A moment bootstrap for the Hubbard model on the simple cubic lattice at n = 2/3

Spin-½ electrons move on an infinite three-dimensional lattice. The bond vectors, in the lattice basis, are (1,0,0), (0,1,0), (0,0,1). Each site has six bonds.

  H = −Σ_bonds t T_ij + Σ_sites U d_i,

with T_ij = Σ_σ (c†_iσ c_jσ + h.c.), n_i = n_i↑ + n_i↓ and d_i = n_i↑ n_i↓. Here t = 1 and U = 3. There are n = 2/3 electrons per site, and e is the ground-state energy per site. Which families of operators raise the lower bound on e most?

Bounds on e are rounded outwards (lower ones down, upper ones up). Gaps and percentages come from the rounded bounds.

For any operators O_a, the matrix ⟨O_a† O_b⟩ is positive semidefinite. The expectation values (moments) of a ground state averaged over the symmetries of H obey this. So the least energy of all symmetric moments that do, and that have the given density, is a lower bound, which a sum of squares certifies. Sites are named by position, so 100 is the site at (1,0,0). The equation of motion
  [c↑(111), H] = −[c↑(011) + c↑(101) + c↑(110) + c↑(112) + c↑(121) + c↑(211)] + 3 n↓(111) c↑(111)
suggests which O to try.

Positive density matrices on single bonds, kept throughout, give e ≥ −3.7656. At that optimum the amplitudes g = ⟨c†_i↑ c_j↑⟩ around a site have Σg² = 6 × 0.33205² ≈ 0.662, above Pauli's limit ⟨n↑⟩(1 − ⟨n↑⟩) = 0.333 × 0.667 ≈ 0.222. Operators are taken from windows: those of radius 0 to 2, counted in bonds, around the sites 000 001 hold 2, 12 and 38 sites. Taking as O every c_i and c†_i in the largest window gives −1.9749. That optimum has Σg² = 6 × 0.16457² ≈ 0.162. The site is empty, spin up, spin down or doubly occupied with probabilities 0.333, 0.3335, 0.3335 and 0, for which Cauchy–Schwarz allows 0.3335(√0.333 + √0)² ≈ 0.111, so no state has these moments. Adding b_iσ = (2n_i,−σ − 1)c_iσ gives −1.7398. With windows of radius 0, 1 and 2 this bound is −3.7656, −1.8784 and −1.7398.

Upper bounds come from trial states. Uncorrelated sites, filled at random so as to minimize just the on-site terms, have energy 0. A Hartree–Fock state with no appreciable local spins and about equal densities on all sites gives e ≤ −1.4753. Separate rods holding 2/3 of the bonds, in matrix-product states of bond dimension 50, give e ≤ −1.1396. A gap is the distance from a lower bound to −1.4753, relative to the energy 1.4753 gained over the uncorrelated sites.

Each round now tries every remaining family and keeps the best. One-site operators fill the window of radius 2, and the others that of radius 1, which has 15 bonds. Here a pair i, j is a bond; a triple i, j, k is any three connected sites; l is two bonds from i; ñ_i = n_i − 1; S is the spin. Adjoints and all spin components are included. The 4-site ρ is the density matrix of the sites 000 001 010 011. A ground state also has ⟨[H, O]⟩ = 0, which is tried for number-conserving O of low degree whose equation needs no new moments. Trials above a size limit were skipped. Each entry is the rise of the rounded lower bound, in percent of the distance 0.2645 from −1.7398 to the upper bound, and 0 stands for anything under 0.05.
family | new moments at first | round 1 | round 2 | round 3 | round 4 | round 5 | round 6
{n_i, n_i², S_i, c†_i c_j} | 125 | 0 | 0 | 0 | 0 | 0 | 0
{c_i c_i, c_i c_j} | 44 | 0 | 0 | 0 | 0 | 0 | 0
ñ_i c_j | 75 | 1.7 | 0.9 | kept | kept | kept | kept
S_i c_j | 93 | 4.3 | kept | kept | kept | kept | kept
c†_i c_j c_j | 75 | 0.2 | 0.1 | 0.1 | 0.1 | kept | kept
S_i S_j | 24 | 0 | 0 | 0 | 0 | 0 | 0
{c†_i b_j, b†_i b_j} | 175 | 0 | 0 | 0 | 0 | 0 | 0
S_i b_j | 93 | 1.8 | 0.1 | 0.1 | 0.1 | 0.1 | 0.1
ñ_i ñ_j c_k | 692 | 0 | 0 | 0 | not tried | not tried | not tried
ñ_i c_l | 178 | 0 | 0.1 | 0.1 | kept | kept | kept
4-site ρ | 162 | 0 | 0 | 0 | 0 | 0 | 0
⟨[H, O]⟩ = 0 | 0 | no equations | no equations | no equations | no equations | 0.8 | kept
Once c†_i c_j c_j is in, the gain from ⟨[H, O]⟩ = 0 grows from 0% to 0.8%. Most of what S_i b_j offered in round 1 is also supplied by S_i c_j.

In the ladder each row adds to those above it. The last columns are some uncertified means at one optimum. Sums and limits use their unrounded values.
added | moments | largest matrix | seconds for this solve alone | lower bound | gap | d_i | T_ij | S_i·S_j | Σg² | its Cauchy–Schwarz limit
bonds only | 10 | 4 | <0.1 | −3.7656 | 155% | 0.073 | 1.328 | −0.141 | 0.662 | 0.214
c_i | 24 | 38 | <0.1 | −1.9749 | 34% | 0.000 | 0.658 | −0.074 | 0.162 | 0.111
b_i | 52 | 76 | 0.1 | −1.7398 | 18% | 0.051 | 0.631 | −0.124 | 0.149 | 0.202
S_i c_j | 145 | 106 | 0.5 | −1.7285 | 17% | 0.060 | 0.636 | −0.056 | 0.152 | 0.208
ñ_i c_j | 246 | 136 | 1 | −1.7260 | 17% | 0.062 | 0.637 | −0.058 | 0.152 | 0.209
ñ_i c_l | 510 | 196 | 4 | −1.7257 | 17% | 0.062 | 0.637 | −0.057 | 0.152 | 0.209
c†_i c_j c_j | 684 | 226 | 8 | −1.7254 | 17% | 0.062 | 0.637 | −0.056 | 0.152 | 0.209
⟨[H, O]⟩ = 0 | 684 | 226 | 8 | −1.7232 | 17% | 0.065 | 0.640 | −0.055 | 0.153 | 0.211
S_i b_j | 920 | 256 | 13 | −1.7229 | 17% | 0.065 | 0.640 | −0.055 | 0.153 | 0.211

From the bound −1.7229 after round 6, leaving out c_i costs 0.2678; b_i costs 0.0879; S_i c_j costs 0.0089; ñ_i c_j costs 0.0045; c†_i c_j c_j costs 0.0026; ⟨[H, O]⟩ = 0 costs 0.0023; S_i b_j costs 0.0003; ñ_i c_l costs 0.0003.

The gap 0.2476 of the best bound splits among the terms of H by the difference of their uncertified means:
term | coefficient per site | mean in the bound | in the best trial state | part of the gap
d_i | 3 | 0.0653 | 0.1111 | 0.1374
T_ij | −3 | 0.6396 | 0.6029 | 0.1101
These approximate parts add up to 0.2475.

Result: −1.7229 ≤ e ≤ −1.4753, a gap of 17%.